Partition function of an Ising spin glass on a random cubic graph

Spins σ = ±1 on sites a to j have H = −ΣJσσ′ over 15 bonds.
J = 1: ab, bh, cf, ci, gj, hi
J = −1: ad, ai, bd, ce, dg, ef, eg, fj, hj
Bound ln Z at kT = 2.

Bounds are rounded outwards (lower ones down, upper ones up), and the gaps between them come from the printed numbers.

As a trial state, keep only the tree ad, ai, bd, cf, ci, dg, ef, fj, hj. Correlations multiply along it, with t = tanh(1/2) = 0.4621, so the other bonds' J⟨σσ⟩ are: ab via d, t²; bh via daicfj, −t⁷; ce via f, t²; eg via fciad, −t⁶; gj via daicf, t⁶; hi via jfc, t⁴. Gibbs–Bogoliubov adds (2t² + t⁴ − t⁷)/T to 10 ln 2 + 9 ln cosh(1/2), so ln Z ≥ 8.246. Retuning the tree's correlations gives 8.369, with cf moving most, to 0.71.

If a random tree contains each bond with probability ρ, then H is the mean of tree models with couplings J/ρ, and convexity bounds ln Z from above. With the two trees
ab, ad, bh, ce, ci, ef, eg, hi, hj
ad, ai, bd, cf, dg, eg, fj, gj, hj
equally likely, ln Z ≤ 10 ln 2 + 6 ln cosh(1) + 3 ln cosh(1/2) ≤ 9.895. Over all 1,488 spanning trees, ρ is the effective resistance: it runs from about 0.54 on ab to about 0.68 on ci. The unrounded values give 9.762.

Any n sites can hold Σρ ≤ n − 1, and within that limit the best ρ evens out |J|/ρ. The densest part is the whole graph, with Σ|J| = 15 for nine tree bonds. So ln Z ≤ 10 ln 2 + 9 ln cosh(5/6) ≤ 9.751, whatever the signs.

Splitting Z by the relative signs of some spins merges them into one, which feels the sum of their fields. Each line bounds one branch's ln Z with its own best ρ, after any constant ΣJσσ′/T among the merged spins.
a = h: field 2b − d − j; 9 ln 2 + 2 ln cosh(1) + 5 ln cosh(4/5) + ln cosh(1/2) ≤ 8.6798
a = −h: field −d − 2i + j; 9 ln 2 + ln cosh(1) + 6 ln cosh(5/6) + ln cosh(1/2) ≤ 8.6714
a = h = g: field 2b − 2d − e; 8 ln 2 + 2 ln cosh(5/4) + 2 ln cosh(3/4) + 3 ln cosh(1/2) ≤ 7.694
a = h = −g: field 2b + e − 2j; 8 ln 2 + 2 ln cosh(1) + 3 ln cosh(5/6) + 2 ln cosh(1/2) ≤ 7.593
a = −h = g: field −2d − e − 2i + 2j; 8 ln 2 + 6 ln cosh(1) + ln cosh(1/2) ≤ 8.268
a = −h = −g: field e − 2i; 8 ln 2 + ln cosh(1) + 3 ln cosh(5/6) + 2 ln cosh(1/2) ≤ 7.159
a = h = g = f: field 2b + c − 2d − 2e − j; 7 ln 2 + 2 ln cosh(5/4) + 2 ln cosh(1) + 2 ln cosh(1/2) ≤ 7.2314
a = h = g = −f: field 2b − c − 2d + j; 7 ln 2 + 2 ln cosh(5/4) + 4 ln cosh(1/2) ≤ 6.6040
a = h = −g = f: field 2b + c − 3j; 7 ln 2 + ln cosh(3/2) + ln cosh(1) + 4 ln cosh(1/2) ≤ 6.6218
a = h = −g = −f: field 2b − c + 2e − j; 7 ln 2 + 3 ln cosh(1) + 3 ln cosh(1/2) ≤ 6.5138
a = −h = g = f: field c − 2d − 2e − 2i + j; 7 ln 2 + 3 ln cosh(7/6) + ln cosh(1) + 2 ln cosh(1/2) ≤ 7.2243
a = −h = g = −f: field −c − 2d − 2i + 3j; 7 ln 2 + ln cosh(3/2) + 3 ln cosh(1) + 2 ln cosh(1/2) ≤ 7.2491
a = −h = −g = f: field c − 2i − j; 7 ln 2 + 2 ln cosh(1) + 3 ln cosh(1/2) ≤ 6.0800
a = −h = −g = −f: field −c + 2e − 2i + j; 7 ln 2 + 3 ln cosh(7/6) + 2 ln cosh(1/2) ≤ 6.7905
The table sums Z over these branches and those of further splits, giving each its own retuned tree for the lower bound. The spins are picked greedily for the upper bound, in an untimed search. Gaps are relative to ln Z − 10 ln 2, which by enumeration is 1.860.
spins merged | ln Z ≥ | ln Z ≤ | gap | time
ah | 8.542 | 9.369 | 44% | 0.08 s
ahg | 8.685 | 9.145 | 25% | 0.1 s
ahgf | 8.765 | 8.943 | 9.6% | 0.2 s
ahgfc | 8.787 | 8.805 | 0.97% | 0.1 s
ahgfcb | 8.790 | 8.791 | 0.054% | 0.06 s

Of two rings of 3 bonds, none is frustrated; of two rings of 4 bonds, all are frustrated. Enumeration gives the levels −11 (×4), −9 (×20), −7 (×48), −5 (×88), … and ln Z = 8.791. Bethe's choice ρ = 1 gives 8.733, which the bounds already show to be too low. At other temperatures, without branching, ln Z is bounded as follows.
T | tree ≥ | exact | reweighted ≤
8 | 7.00 | 7.05 | 7.13
4 | 7.25 | 7.42 | 7.70
1 | 12.65 | 13.06 | 16.01
1/2 | 23.40 | 23.48 | 30.71